O(8) quantum rotors on the breathing pyrochlore lattice

Each site of the infinite breathing pyrochlore lattice (up and down tetrahedra share corners) has a unit vector n with 8 components, whose squared angular momentum L² has levels l(l + 6). A site has 3 up bonds and 3 down bonds.
H = ½ Σ L_i² − (2/3) Σ_up n_i·n_j − (4/3) Σ_down n_i·n_j.
Bound the ground-state energy per site, e.

Bounds are rounded outwards (lower ones down, upper ones up). Gaps come from the printed bounds.

Write the coupling as −3n·γn, where the matrix γ has 1/9 on up bonds and 2/9 on down bonds. Then −1 ≤ γ ≤ 1, and dropping L² gives e ≥ −3. Next give each bond the share |γ_ij| of its ends' kinetic energy. Its ground state is rotation invariant, and there it is |γ_ij| times the pendulum L² − 6 cos θ, with cos θ = n_i·n_j, which is tridiagonal on the zonal harmonics C_l, since cos θ C_l = ((l + 6)C_(l+1) + l C_(l−1))/(2l + 6). Its off-diagonal entries are negative, so putting any positive numbers in place of the C_l bounds it by the least ratio of a row's value to its C_l. Successive ratios C_l/C_(l−1) = 0.104, 0.0736, 0.0649, 1, 1, … give at least −0.6246. The shares add up to ½ per site, so e ≥ −0.313.

Completing a square gives L_i² ≥ div F_i − F_i² for any tangent field F_i. For a matrix B = b(γ), let F_i be the part of (Bn)_i tangent to the sphere, and s = n_i·(Bn)_i. Then L_i² ≥ 7(B_ii − s) + s² − (Bn)_i², and s² − 7s ≥ −49/4. What is left of H is a quadratic form in unit vectors, which its extreme eigenvalue bounds, so
e ≥ (7/2) tr b − 49/8 − ½ max(b² + 6γ),
with the trace taken per site and the maximum over −1 ≤ γ ≤ 1. Closed walks, with steps u = 1/9 and v = 2/9, give tr γ² = 3u² + 3v² = 5/27, tr γ³ = 6u³ + 6v³ = 2/27, tr γ⁴ = 21u⁴ + 36u²v² + 21v⁴ = 167/2187, tr γ⁵ = 60u⁵ + 90u³v² + 90u²v³ + 60v⁵ = 340/6561 and tr γ⁶ = 183u⁶ + 459u⁴v² + 228u³v³ + 459u²v⁴ + 183v⁶ ≈ 0.0431, while tr γ = 0.
b = 3.681 − 0.815γ has tr b = 3.681 and b² + 6γ = 13.549761 − 0.00003γ + 0.664225γ² ≤ 14.2141, so e ≥ −0.349.
b = 3.582 − 0.848γ − 0.119γ² has tr b ≈ 3.55996 and b² + 6γ = 12.830724 − 0.075072γ − 0.133412γ² + 0.201824γ³ + 0.014161γ⁴ ≤ 12.8389, so e ≥ −0.085.
b = 3.573 − 0.841γ − 0.107γ² − 0.024γ³ has tr b ≈ 3.55141 and b² + 6γ = 12.766329 − 0.009786γ − 0.057341γ² + 0.00847γ³ + 0.051817γ⁴ + 0.005136γ⁵ + 0.000576γ⁶ ≤ 12.7668, so e ≥ −0.079.
The spherical model's b = √(12.76 − 6γ) has tr b ≥ 3.5514 by Gauss quadrature, so e ≥ −0.076.

From above, independent rotors with |ψ|² = exp(κ cos θ) have ⟨cos θ⟩ = m(κ) = I₄(κ)/I₃(κ) and energy (7/8)κm − 3m². No κ that was tried goes below 0. Let h = 6γn. The Jastrow state |ψ|² = exp(½β Σ n·h) has, by parts, the energy ((7/8)β − ½)⟨n·h⟩. Take β = 0.28. Given the neighbours, n·h has the mean |h|m(β|h|). As m(x)/x falls, |h| ≤ 6, and ⟨h²⟩ ≥ 20/3 by Griffiths' inequality, ⟨n·h⟩ ≥ (10/9)m(1.68) ≥ 0.2255, and e ≤ −0.057. Let |ψ|² be the distribution of the directions of Gaussian vectors, each component with covariance R = (6 + 9.3 − 6γ)^(−1/2). Their correlation ρ ≥ 0.0239 and 0.0509 across bonds gives ⟨n_i·n_j⟩ = (1225π/4096)ρ ₂F₁(½, ½; 5; ρ²) ≥ 0.0224 and 0.0478. The kinetic energy is ⅛ of the Fisher information under rotations, which forgetting the lengths can't raise. So it is at most 7(R_ii (R⁻¹)_ii − 1) ≤ 0.0614, and e ≤ 0.0614 − 0.0224 − 2 × 0.0478 ≤ −0.056.

The table collects the lower bounds, by the degree of b. Gaps to −0.057 are relative to the best trial state's |e|, 0.057.
method | e ≥ | gap | seconds
single bonds | −0.313 | 449% | –
degree 1 | −0.349 | 512% | 0.006
degree 2 | −0.085 | 49% | 0.01
degree 3 | −0.079 | 39% | 0.01
degree 5 | −0.076 | 33% | 0.01
degree 8 | −0.075 | 32% | 0.03
square root | −0.076 | 33% | 0.2
So −0.075 ≤ e ≤ −0.057. Second-order perturbation theory gives −(3/2 × 4/9 + 3/2 × 16/9)/56 ≈ −0.060, which isn't excluded. Spin waves give −3 + 7/2 × 2.363 ≈ 5.27, above a trial state.

With the coupling scaled, and the better lower bound's gap relative to the size of the upper bound:
factor | e ≥ (bonds) | e ≥ (square root) | e ≤ | state | gap
1/8 | −0.005027 | −0.001165 | −0.000929 | Jastrow | 25%
1/4 | −0.02011 | −0.00437 | −0.00371 | Jastrow | 18%
1/2 | −0.0799 | −0.0179 | −0.0147 | Jastrow | 22%
2 | −1.153 | −0.328 | −0.246 | Gaussian | 33%
4 | −3.80 | −1.59 | −1.13 | Gaussian | 41%
16 | −27.84 | −21.04 | −19.47 | product | 8.1%